Kambe's coupling scheme for a Heisenberg magnet on a graph of five sites and eight bonds

Site i has spin sᵢ and spin vector Sᵢ (ħ = 1). Find the lowest eigenvalue E₀, and the fields h at which the magnetization jumps when −hΣᵢ Sᵢᶻ is added, for
  (a) H = −S₁·S₂ + 3S₁·S₄ + 3S₁·S₅ + 3S₂·S₄ + 3S₂·S₅ + 3S₃·S₄ + 3S₃·S₅ + 2S₄·S₅, with spin 1 on sites 1 and 2; 3/2 on sites 3, 4 and 5
  (b) H = S₁·S₂ + 2S₁·S₄ + 2S₁·S₅ + 2S₂·S₄ + 2S₂·S₅ + 2S₃·S₄ + 2S₃·S₅ + 2S₄·S₅, with all spins 1/2
  (c) H = S₁·S₂ + 3S₁·S₄ + 3S₁·S₅ + 3S₂·S₄ + 3S₂·S₅ + 3S₃·S₄ + 3S₃·S₅ + 2S₄·S₅, with all spins 1/2
  (d) H = 3S₁·S₂ + 3S₁·S₄ + 3S₁·S₅ + 3S₂·S₄ + 3S₂·S₅ + 3S₃·S₄ + 3S₃·S₅ + 2S₄·S₅, with all spins 1

(a) Let A = S₁ + S₂, B = A + S₃, C = S₄ + S₅, S = B + C. Then
  H = −S₁·S₂ + 2S₄·S₅ + 3B·C = −(1/2)A² − (3/2)B² − (1/2)C² + (3/2)S² − 11/2.
These squares commute, a group of spin p has the square p(p + 1), and only the triangle rule ties their spins. For each spin of each group, keep the least sum of the terms within it, with the spins of its two parts that reach it:
  For A, spin 0 gives 0; 1 gives −1; 2 gives −3
  For B, spin 1/2 from (2, 3/2) gives −3 − 9/8 = −33/8; 3/2 from (2, 3/2) gives −3 − 45/8 = −69/8; 5/2 from (2, 3/2) gives −3 − 105/8 = −129/8; 7/2 from (2, 3/2) gives −3 − 189/8 = −213/8
  For C, spin 0 gives 0; 1 gives −1; 2 gives −3; 3 gives −6
  For S, spin 1/2 from (7/2, 3) gives −213/8 − 6 + 9/8 = −63/2; 3/2 from (7/2, 3) gives −213/8 − 6 + 45/8 = −27; 5/2 from (7/2, 3) gives −213/8 − 6 + 105/8 = −39/2; 7/2 from (7/2, 3) gives −213/8 − 6 + 189/8 = −9; 9/2 from (7/2, 3) gives −213/8 − 6 + 297/8 = 9/2; 11/2 from (7/2, 3) gives −213/8 − 6 + 429/8 = 21; 13/2 from (7/2, 3) gives −213/8 − 6 + 585/8 = 81/2

So E₀ = −63/2 − 11/2 = −37, at total spin 1/2. Every square is at its own optimum. The slopes of the lower convex hull of the last line are the fields: the magnetization jumps to 3/2 at h = 9/2, to 5/2 at h = 15/2, to 7/2 at h = 21/2, to 9/2 at h = 27/2, to 11/2 at h = 33/2 and to 13/2 at h = 39/2.

(b) With the same groups,
  H = S₁·S₂ + 2S₄·S₅ + 2B·C = (1/2)A² − B² + S² − 9/4.
The least partial sums are
  For A, spin 0 gives 0; 1 gives 1
  For B, spin 1/2 from (0, 1/2) gives −3/4; 3/2 from (1, 1/2) gives 1 − 15/4 = −11/4
  For C, spin 0 gives 0; 1 gives 0
  For S, spin 1/2 from (3/2, 1) gives −11/4 + 3/4 = −2; 3/2 from (3/2, 0) gives −11/4 + 15/4 = 1; 5/2 from (3/2, 1) gives −11/4 + 35/4 = 6

So E₀ = −2 − 9/4 = −17/4, at total spin 1/2. Minimizing each square separately would give −21/4, 24% too low. The magnetization jumps to 3/2 at h = 3 and to 5/2 at h = 5.

(c) With the same groups,
  H = S₁·S₂ + 2S₄·S₅ + 3B·C = (1/2)A² − (3/2)B² − (1/2)C² + (3/2)S² − 9/4.
The least partial sums are
  For A, spin 0 gives 0; 1 gives 1
  For B, spin 1/2 from (0, 1/2) gives −9/8; 3/2 from (1, 1/2) gives 1 − 45/8 = −37/8
  For C, spin 0 gives 0; 1 gives −1
  For S, spin 1/2 from (3/2, 1) gives −37/8 − 1 + 9/8 = −9/2; 3/2 from (3/2, 1) gives −37/8 − 1 + 45/8 = 0; 5/2 from (3/2, 1) gives −37/8 − 1 + 105/8 = 15/2

So E₀ = −9/2 − 9/4 = −27/4, at total spin 1/2. Minimizing each square separately would give −31/4, 15% too low. The magnetization jumps to 3/2 at h = 9/2 and to 5/2 at h = 15/2.

(d) With the same groups,
  H = 3S₁·S₂ + 2S₄·S₅ + 3B·C = (3/2)A² − (3/2)B² − (1/2)C² + (3/2)S² − 10.
The least partial sums are
  For A, spin 0 gives 0; 1 gives 3; 2 gives 9
  For B, spin 0 from (1, 1) gives 3; 1 from (0, 1) gives −3; 2 from (1, 1) gives 3 − 9 = −6; 3 from (2, 1) gives 9 − 18 = −9
  For C, spin 0 gives 0; 1 gives −1; 2 gives −3
  For S, spin 0 from (2, 2) gives −6 − 3 = −9; 1 from (3, 2) gives −9 − 3 + 3 = −9; 2 from (3, 2) gives −9 − 3 + 9 = −3; 3 from (3, 2) gives −9 − 3 + 18 = 6; 4 from (3, 2) gives −9 − 3 + 30 = 18; 5 from (3, 2) gives −9 − 3 + 45 = 33

So E₀ = −9 − 10 = −19, at total spin 0 or 1. Minimizing each square separately would give −31, 63% too low. The magnetization jumps to 2 at h = 6, to 3 at h = 9, to 4 at h = 12 and to 5 at h = 15.